Dicke model of 50 + 4 + 1 qubits with a direct dipole coupling

Qubits with Pauli matrices X, Y, Z form groups of N = 50, 4 and 1, and Σₛ sums over group s. They couple to an untruncated mode through q = a + a† and yₛ = ΣₛXᵢ/√Nₛ. In units of a's quantum,
H = a†a + 0.125Σ₁Zᵢ + 0.75Σ₂Zᵢ + Σ₃Zᵢ + 0.2qy₁ + 0.6qy₂ + 0.5qy₃ + 0.25y₁y₃.
Enclose the ground energy E over all spin sectors, and ⟨q²⟩.

Bounds are rounded outwards (lower ones down, upper ones up), and product states' energies are rounded up. Gaps come from the printed numbers.

With |A|² = A†A, a†a = |a − a†|²/4 + q²/4 − 1/2, so the commuting coordinates x = (q, y₁, y₂, y₃) have the potential xᵀKx/4, with K = [1, 0.4, 1.2, 1; 0.4, 0, 0, 0.5; 1.2, 0, 0, 0; 1, 0.5, 0, 0]. The qubits' splittings are Δ = 0.25, 1.5, 2. If each group were an oscillator (Holstein–Primakoff), the squared frequencies would be the eigenvalues of diag(1, 0.25, 1.5, 2)(K + diag(0, 0.25, 1.5, 2)), so z⁴ − 7.3125z³ + 11.378125z² + 3.903125z − 0.18 = 0 and z ≈ −0.322, 0.0413, 2.85, 4.74. A negative root means that ⟨X⟩ = 0 is unstable at large N, so there is no estimate. A product state with ⟨X⟩ = 0.648, 0.884, 0.773, and each mode in its best Gaussian state, gives E ≤ −11.4987. Ritz's method on 910 permutation-symmetric states about it gives E ≤ −11.5737, a gain of C ≈ 0.0750.

From below, subtract |A|²/4 for one operator A on each mode and each qubit, as if the ground state were a Gaussian in x.
For a: A = (a − a†) + 0.846q + 0.46y₁ + 0.838y₂ + 0.473y₃. Its commutator leaves (0.846 − 1)/2 = −0.077.
For a qubit of group 1: A = −icY + 0.573(X − y₁/√50) + (0.159q + 0.228y₁ − 0.166y₂ + 0.066y₃)/√50. Its own X has the weight 0.573 + (0.228 − 0.573)/50 = 0.5661, so c = 0.25/0.5661 ≈ 0.44162 makes the commutator supply 0.125Z. In the sum over the group, Σ(X − y/√N)² = N − y² and its cross terms cancel, so the group costs 50(c² + 0.573²)/4 ≤ 6.542.
For a qubit of group 2: A = −icY + 1.787(X − y₂/√4) + (0.364q − 0.209y₁ + 1.562y₂ − 0.084y₃)/√4. Its own X has the weight 1.787 + (1.562 − 1.787)/4 = 1.73075, so c = 1.5/1.73075 ≈ 0.866676, and the cost is 4(c² + 1.787²)/4 ≤ 3.9445.
For the single qubit: A = −icY + 0.355q + 0.143y₁ − 0.145y₂ + 1.747y₃, with c = 2/1.747. Adding 1.814²(y₃² − 1)/4 = 0 makes its cost (c² + 1.814²)/4 ≤ 1.1504.
Let W's rows be the linear forms in x that end each A. What is left of K is
K + diag(0, 0.573², 1.787², 1.814²) − WᵀW = [0.000482, −0.000101, 0.000353, −0.000261; −0.000101, 0.000615, −0.000439, −0.000005; 0.000353, −0.000439, 0.0027, −0.000895; −0.000261, −0.000005, −0.000895, 0.003446].
That is positive semidefinite, with the nonzero pivots 4.8e-4, 5.9e-4, 0.0022, 0.0031, so E ≥ −0.077 − 6.542 − 3.9445 − 1.1504 = −11.7139.

With more digits, and with parts of W left out:
restriction | lower bound | gap/C | time
no x in the mode's A (adiabatic) | −12.010 | 5.8 | 20 ms
W diagonal | −13.205 | 22 | 20 ms
no q in the qubits' A | −11.858 | 3.8 | 10 ms
no y in the mode's A | −11.999 | 5.7 | 10 ms
no restriction | −11.7071 | 1.8 | 10 ms

Re-optimized squares give H + 0.05q² ≥ −10.9184 and H − 0.05q² ≥ −13.3258. Subtracting E ≤ −11.5737 and dividing shows 13.106 ≤ ⟨q²⟩ ≤ 35.042 in the ground state, where a's vacuum has 1.

With one thing changed, and C taken afresh in each row:
change | product state's ⟨X⟩ | its energy | oscillator estimate | E | gap/C
mode–qubit couplings × 0.25 | 0, 0, 0 | −10.2500 | −10.2982 | [−10.2969, −10.2957] | 0.026
× 0.5 | 0, 0, 0 | −10.2500 | −10.3507 | [−10.3478, −10.3458] | 0.021
× 0.75 | 0, 0, 0 | −10.250 | −10.499 | [−10.477, −10.466] | 0.051
× 1.5 | 0.941, 0.983, 0.981 | −21.489 | unstable | [−21.576, −21.500] | 6.9
× 2 | 0.983, 0.995, 0.996 | −37.8048 | unstable | [−37.8531, −37.8088] | 11
each N × 4 | 0.648, 0.884, 0.773 | −45.995 | unstable | [−46.202, −46.064] | 2.0
each N × 20 | 0.648, 0.884, 0.773 | −229.975 | unstable | [−230.182, −230.043] | 2.0